Casimir inequalities for a spin-(½, 1, ½) Heisenberg strip with three sites, one square and four hexagons per cell

Each cell n ∈ ℤ has spins aₙ, bₙ and cₙ of lengths ½, 1 and ½ (ħ = 1), and

H = Σₙ [aₙ·bₙ + bₙ·cₙ₊₁ + 2 (aₙ·cₙ + bₙ·bₙ₊₁ + cₙ·aₙ₊₂)].

Bound the ground-state energy per cell, e, in exact rationals by adding angular momenta.

Bounds and percentage ranges are rounded outwards (lower ends down, upper ends up). The gap and percentages come from the printed bounds.

Averaged over n, let x = ⟨aₙ·bₙ + bₙ·cₙ₊₁⟩/2, y = ⟨aₙ·cₙ⟩, z = ⟨bₙ·bₙ₊₁⟩ and u = ⟨cₙ·aₙ₊₂⟩, so that e = 2x + 2y + 2z + 2u. A block here is two groups of spins, with one coupling inside each and one between them. The pairs in a group of total length A add up to [A(A + 1) − Σs(s + 1)]/2, and groups of lengths A ≥ B have a scalar product in [−B(A + 1), AB]. A block's lowest level, averaged over its images under the lattice's symmetries, is a linear inequality on the means, and a linear program combines these.

Single bonds give x ≥ −1, y ≥ −3/4, z ≥ −2 and u ≥ −3/4, so e ≥ −2 − 3/2 − 4 − 3/2 = −9.

Blocks of three spins:
- a₁·(b₁ + c₁) ≥ −½×(3/2 + 1), so x + y ≥ −5/4 (the last optimum had −7/4).
- a₃·(c₁ + b₃) ≥ −½×(3/2 + 1), so x + u ≥ −5/4 (was −7/4).
- c₁·(a₁ + a₃) ≥ −½×(1 + 1), so y + u ≥ −1 (was −3/2).
- b₂·(b₁ + b₃) ≥ −1×(2 + 1), so z ≥ −3/2 (was −2).
Then e = (x + y) + (x + u) + (y + u) + 2z ≥ −5/4 − 5/4 − 1 − 3 = −13/2 = −6.5. An optimal point is x = −3/4, y = −1/2, z = −3/2, u = −1/2.

Blocks of four spins:
- a₃·(c₁ + b₃ + c₃) ≥ −½×(2 + 1), so x + y + u ≥ −3/2 (was −7/4).
Then e = 2(x + y + u) + 2z ≥ −3 − 3 = −6. An optimal point is x = −1/2, y = −3/4, z = −3/2, u = −1/4. Such blocks of five or six gain nothing in x, y, z and u alone.

All two-group blocks of up to six among nine consecutive spins (ordered a₁, b₁, c₁, a₂, …), with 17 unknowns, stay at −6.

From above, take products of blocks in which two groups at full length are coupled to their least total spin. The projection theorem gives the moments, and a bond between blocks has their product. Periods of 1, 2 and 3 cells were searched.
- Single spins, repeated every two cells: point a₁, b₂, c₂ up and b₁, c₁, a₂ down. Then x = −1/2, y = −1/4, z = −1 and u = −1/4, so e ≤ −4.
- Pairs: nothing lower was found.
- Up to five spins: nothing lower was found.

Numerically, locally translation-invariant density matrices on 9 spins certify e ≥ −5.519 (0.4 s for the best cluster tried), and a matrix-product state of bond dimension 32 certifies e ≤ −5.216 (1 s). The gap between the rational bounds −6 and −4 is 2.00, about 38% of |e| ≈ 5.216. By the numerical bounds, the rational lower bound's own error is 24 to 40% of that gap.

The matrix-product state has x = −0.4993, y = −0.4165, z = −1.3087 and u = −0.3839 (uncertified). Its excess over −6, which includes its own error, is the sum of each inequality's slack times its multiplier:

inequality | slack | multiplier | product
x + y + u ≥ −3/2 | 0.2003 | 2 | 0.4006
z ≥ −3/2 | 0.1913 | 2 | 0.3826

These products, from the rounded means, add up to 0.7832.

With coupling J on the y, z and u bonds, e = 2x + Jy + Jz + Ju. Other blocks then matter too:
- b₁·(a₁ + b₂ + c₂) ≥ −1×(2 + 1), so 2x + z ≥ −3.
- b₂·(b₁ + a₂ + b₃ + c₃) ≥ −1×(3 + 1), so x + z ≥ −2.

J | optimal x, y, z, u | e ≥
0 to 1 | −1, −1/4, −1, −1/4 | −2 − (3/2)J
1 to 4 | −1/2, −1/4, −3/2, −3/4 | −1 − (5/2)J